A moment bootstrap for the Hubbard model on the simple hexagonal lattice at n = 1

Spin-½ electrons move on an infinite three-dimensional lattice. The bond vectors, in the lattice basis, are of two types:
  α: (1,0,0), (0,1,0), (1,1,0), with t = 1
  β (between layers): (0,0,1), with t = 0.5
Each site has eight bonds.

  H = −Σ_bonds t T_ij + Σ_sites U d_i,

with T_ij = Σ_σ (c†_iσ c_jσ + h.c.), n_i = n_i↑ + n_i↓ and d_i = n_i↑ n_i↓. Here U = 4. There is n = 1 electron per site, and e is the ground-state energy per site. Which families of operators raise the lower bound on e most?

Bounds on e are rounded outwards (lower ones down, upper ones up). Gaps and percentages come from the rounded bounds.

For any operators O_a, the matrix ⟨O_a† O_b⟩ is positive semidefinite. The expectation values (moments) of a ground state averaged over the symmetries of H obey this. So the least energy of all symmetric moments that do, and that have the given density, is a lower bound, which a sum of squares certifies. Sites are named by position, so 100 is the site at (1,0,0). The equation of motion
  [c↑(111), H] = −[c↑(001) + c↑(011) + c↑(101) + c↑(121) + c↑(211) + c↑(221)] − 0.5 [c↑(110) + c↑(112)] + 4 n↓(111) c↑(111)
suggests which O to try.

Positive density matrices on single bonds, kept throughout, give e ≥ −6.0711. At that optimum the amplitudes g = ⟨c†_i↑ c_j↑⟩ around a site have Σg² = 8 × 0.495² ≈ 1.960, above Pauli's limit ⟨n↑⟩(1 − ⟨n↑⟩) = 0.500 × 0.500 ≈ 0.250. Operators are taken from windows: those of radius 0 to 2, counted in bonds, around the site 000 hold 1, 9 and 35 sites. Taking as O every c_i and c†_i in the largest window gives −2.1781. That optimum has Σg² = 6 × 0.166² + 2 × 0.122² ≈ 0.195. The site is empty, spin up, spin down or doubly occupied with probabilities 0.0142, 0.4858, 0.4858 and 0.0142, for which Cauchy–Schwarz allows 0.4858(√0.0142 + √0.0142)² ≈ 0.028, so no state has these moments. Adding b_iσ = (2n_i,−σ − 1)c_iσ gives −1.4985. With windows of radius 0, 1 and 2 this bound is −6.0711, −1.7387 and −1.4985.

Upper bounds come from trial states. Uncorrelated sites, filled at random so as to minimize just the on-site terms, have energy 0. A Hartree–Fock state with no appreciable local spins and about equal densities on all sites gives e ≤ −1.0444. Separate rods holding 7/12 of the bonds, in matrix-product states of bond dimension 50, give e ≤ −0.8805. A gap is the distance from a lower bound to −1.0444, relative to the energy 1.0444 gained over the uncorrelated sites.

Each round now tries every remaining family and keeps the best. One-site operators fill the window of radius 2, and the others that of radius 1, which has 14 bonds. Here a pair i, j is a bond; a triple i, j, k is any three connected sites; l is two bonds from i; ñ_i = n_i − 1; S is the spin. Adjoints and all spin components are included. The 4-site ρ is the density matrix of the sites 000 001 010 110. A ground state also has ⟨[H, O]⟩ = 0, which is tried for number-conserving O of low degree whose equation needs no new moments. Trials above a size limit were skipped. Each entry is the rise of the rounded lower bound, in percent of the distance 0.4541 from −1.4985 to the upper bound, and 0 stands for anything under 0.05.
family | new moments at first | round 1 | round 2 | round 3 | round 4 | round 5 | round 6
{n_i, n_i², S_i, c†_i c_j} | 172 | 0 | 0 | 0 | 0 | 0 | 0.1
{c_i c_i, c_i c_j} | 60 | 0 | 0 | 0 | 0 | 0.3 | 0
ñ_i c_j | 112 | 3.0 | 0.2 | 0.1 | 0.2 | 0.7 | kept
S_i c_j | 124 | 9.2 | kept | kept | kept | kept | kept
c†_i c_j c_j | 112 | 0.1 | 0.2 | 0.2 | 0.2 | kept | kept
ñ_i ñ_j | 14 | 0 | 0 | 0 | 0 | 0 | 0
S_i b_j | 124 | 3.2 | 1.1 | kept | kept | kept | kept
ñ_i b_j | 112 | 2.0 | 0.1 | 0 | 0 | 0.2 | 0.1
ñ_i ñ_j c_k | 864 | 0 | 0 | 0 | not tried | not tried | not tried
S_i c_l | 220 | 0 | 0.6 | 0.8 | kept | kept | kept
4-site ρ | 463 | 0 | 0 | 0 | 0.1 | 0.1 | 0
⟨[H, O]⟩ = 0 | 0 | no equations | no equations | no equations | no equations | 0.1 | 1.5
Once ñ_i c_j is in, the gain from ⟨[H, O]⟩ = 0 grows from 0.1% to 1.5%. Once S_i c_j is in, the gain from S_i c_l grows from 0% to 0.6%. Most of what ñ_i c_j offered in round 1 is also supplied by S_i c_j.

In the ladder each row adds to those above it. The last columns are some uncertified means at one optimum. Sums and limits use their unrounded values.
added | moments | largest matrix | seconds for this solve alone | lower bound | gap | d_i | T_ij on α | T_ij on β | S_i·S_j on α | S_i·S_j on β | Σg² | its Cauchy–Schwarz limit
bonds only | 18 | 4 | <0.1 | −6.0711 | 481% | 0.215 | 1.980 | 1.980 | −0.428 | −0.428 | 1.960 | 0.245
c_i | 37 | 35 | <0.1 | −2.1781 | 109% | 0.014 | 0.664 | 0.488 | −0.729 | −0.637 | 0.195 | 0.028
b_i | 75 | 70 | 0.1 | −1.4985 | 43% | 0.130 | 0.604 | 0.416 | −0.312 | −0.249 | 0.158 | 0.193
S_i c_j | 199 | 98 | 0.3 | −1.4569 | 39% | 0.152 | 0.614 | 0.444 | −0.077 | −0.025 | 0.166 | 0.211
S_i b_j | 351 | 126 | 0.8 | −1.4520 | 39% | 0.154 | 0.614 | 0.453 | −0.072 | −0.011 | 0.167 | 0.213
S_i c_l | 649 | 170 | 3 | −1.4483 | 39% | 0.156 | 0.615 | 0.456 | −0.065 | −0.027 | 0.168 | 0.215
c†_i c_j c_j | 841 | 198 | 5 | −1.4472 | 39% | 0.156 | 0.615 | 0.457 | −0.064 | −0.029 | 0.168 | 0.215
ñ_i c_j | 1059 | 226 | 7 | −1.4442 | 38% | 0.157 | 0.613 | 0.461 | −0.061 | −0.034 | 0.168 | 0.215
⟨[H, O]⟩ = 0 | 1059 | 226 | 7 | −1.4372 | 38% | 0.167 | 0.623 | 0.471 | −0.060 | −0.039 | 0.173 | 0.222
A spin with eight neighbours has Σ_j S_i·S_j ≥ −2.5. In the row 'b_i', a site holds a spin with probability 0.739, which allows −1.848, yet the sum is −2.368. The later rows respect this to 0.01.

From the bound −1.4372 after round 6, leaving out c_i costs 0.3015; b_i costs 0.1695; S_i c_j costs 0.0286; c†_i c_j c_j costs 0.0104; ñ_i c_j costs 0.0094; ⟨[H, O]⟩ = 0 costs 0.0070; S_i b_j costs 0.0062; S_i c_l costs 0.0015.

The gap 0.3928 of the best bound splits among the terms of H by the difference of their uncertified means:
term | coefficient per site | mean in the bound | in the best trial state | part of the gap
d_i | 4 | 0.167 | 0.250 | 0.332
T_ij on α bonds | −3 | 0.623 | 0.634 | −0.033
T_ij on β bonds | −0.5 | 0.471 | 0.283 | 0.094

Result: −1.4372 ≤ e ≤ −1.0444, a gap of 38%.